The ground-state spin of Fe₈ as a sulfide-bridged trigonal prism with both ends capped

Sites 1, 2, 3, 4 are Fe²⁺ (s = 2); sites 5, 6, 7, 8 are Fe³⁺ (s = 5/2). H = Σ J Sᵢ·Sⱼ over 15 bonds (model values, cm⁻¹):
J = 200 on 5–6, 5–7, 5–8, 6–7, 6–8, 7–8
J = 150 on 1–2, 1–3, 1–4
J = 100 on 2–5, 3–6, 4–7
J = 50 on 2–3, 2–4, 3–4
Without diagonalizing, which total spin from 0 to 18 has the least energy E(S)? M is the total Sᶻ.

Bounds, including those in the coupled state's steps, are rounded outwards (lower ones down, upper ones up) unless marked “about”. Differences and the percentage come from the printed bounds.

Lieb–Mattis fails on the loop 1–2–3–1, with its 3 antiferromagnetic bonds. A best collinear state turns 3, 4, 5, 8 down and frustrates 1–2, 3–4, 5–8, 6–7, for an energy −11400 + 2×3300 = −4800 and |M| = 0.

S(A) sums the spins on the sites A, and a ⊗ b → c gives the sizes of two spins and of their sum. In a coupled state Sᵢ acts as gᵢS(A) (projection theorem), with g = 1 at first. Joining A to B adds the energy K times the product S(A)·S(B), where K = Σ J gᵢgⱼ over the bonds between them:
  Align S(3,4) to 4: g = 1/2, inner bonds 50×4 = 200.
  Align S(6,7) to 5: g = 1/2, inner bonds 200×6.25 = 1250.
  S(6,7) with S₈, 5 ⊗ 5/2 → 5/2: product (8.75 − 30 − 8.75)/2 = −15, K = 2×200×(1/2) = 200, energy −3000; g scales by (30 − 15)/8.75 = 12/7 and −5/7.
  S₁ with S(3,4), 2 ⊗ 4 → 2: product (6 − 6 − 20)/2 = −10, K = 2×150×(1/2) = 150, energy −1500; g scales by (6 − 10)/6 = −2/3 and 5/3.
  S(1,3,4) with S₅, 2 ⊗ 5/2 → 9/2: product (24.75 − 6 − 8.75)/2 = 5, K = 0, energy 0; g scales by (6 + 5)/24.75 = 4/9 and 5/9.
  S₂ with S(6,7,8), 2 ⊗ 5/2 → 9/2: product (24.75 − 6 − 8.75)/2 = 5, K = 0, energy 0; g scales by (6 + 5)/24.75 = 4/9 and 5/9.
  S(1,3,4,5) with S(2,6,7,8), 9/2 ⊗ 9/2 → 0: product (0 − 24.75 − 24.75)/2 = −24.75, K = 150×(−8/27)×(4/9) + 2×50×(10/27)×(4/9) + 2×100×(10/27)×(10/21) + 100×(4/9)×(5/9) + 2×200×(10/21)×(5/9) + 200×(−25/63)×(5/9) > 118.400, energy < −2930.4.
So min E ≤ 200 + 1250 − 3000 − 1500 − 2930.4 = −5980.4, with S = 0. A matrix-product state certifies E(1) ≤ −6257.6. Any sector with a lower bound above that is out.

Split H − 675M into solvable pieces, whose minima add up to a lower bound. M′ is a piece's own M:
  100 S₂·S₅ − 225M′ is least at 2 ⊗ 5/2 → 3/2: 100×(−5.5) − 225×(3/2) = −887.5; likewise S₃·S₆ and S₄·S₇
  25 S₁·S(2,3) − 75M′ is least at 2 ⊗ 4 → 2: 25×(−10) − 75×2 = −400; likewise S₁·S(2,4) and S₁·S(3,4)
  25 S(1,2,3)² − 150M′ is least at spin 2: 25×6 − 150×2 = −150; likewise S(1,2,4)² and S(1,3,4)²
  100 S(5,6,7,8)² − 450M′ is least at spin 2: 100×6 − 450×2 = −300
Bonds in several pieces get their full J: 2×50 + 2×25 = 150 on 1–2 (and bonds equivalent by symmetry). The pieces' fields total 3×150 + 3×75 = 675 on 1; 225 + 2×150 + 2×75 = 675 on 2, 3, 4; 450 + 225 = 675 on 5, 6, 7; 450 on 8. The field missing on single spins costs at most 225×(5/2) = 562.5. Subtract the squares' s(s+1) terms, 4850. The sum is −3×887.5 − 3×400 − 3×150 − 300 − 562.5 − 4850 = −10025, so at M = S, E(S) ≥ −10025 + 675S. That reaches −6257.6 at S ≈ 5.58, and excludes S ≥ 6.

A moment bound minimizes ⟨H⟩ requiring only ⟨O†O⟩ ≥ 0 for spin polynomials O of a given degree (at degree 3, scalars and vectors on connected sites), and that S² acts as S(S+1) in the moments used. Optimality adds two facts about a sector's lowest state: ⟨[H, Sᵢ·Sⱼ×Sₖ]⟩ = 0, and ⟨[O, [H, O]]⟩ ≥ 0 for O = Σ c Sᵢ·Sⱼ. Certified bounds on E(S) (costs are for S = 1), with a dash where one wasn't run:
S | multiplets | degree 1 (9 moments, <0.1 s) ≥ | degree 2 (100, <0.1 s) ≥ | + optimality (100, 0.2 s) ≥ | + degree 3 (556, 0.5 s) ≥ | trial ≤
0 | 1650 | −6993.0 | −6319.0 | −6308.8 | −6235.4 | −6203.8
1 | 4735 | −7167.3 | −6380.1 | −6367.0 | −6285.1 | −6257.6
2 | 7221 | −7169.5 | −6334.2 | −6317.6 | −6238.1 | −6216.4
3 | 8844 | −7053.8 | −6173.2 | – | – | –
4 | 9500 | −6806.4 | −5879.8 | – | – | –
5 | 9250 | −6409.5 | −5435.5 | – | – | –
The spins not listed are already excluded.

Degree 1 removes none; degree 2 removes S = 3, 4 and 5; optimality removes none; degree 3 removes S = 0 and 2. E(1) is enclosed to 27.5 cm⁻¹ (0.44% of 6257.6). So the ground state has S = 1, and not the collinear 0. The lowest level of another spin lies between −6238.1 + 6257.6 = 19.5 and −6216.4 + 6285.1 = 68.7 cm⁻¹ higher. In H − hM, no higher spin crosses before h = 19.5 cm⁻¹, about 21 T at g = 2 (0.9337 cm⁻¹ per tesla).

Uncertified mean ⟨Sᶻᵢ⟩ at M = S = 1 in the last relaxation (trial state in brackets): −0.96 (−0.96) on {1}, 0.70 (0.70) on {2,3,4}, −0.50 (−0.49) on {5,6,7}, 1.36 (1.36) on {8}. Over all sites they add up to M, apart from rounding.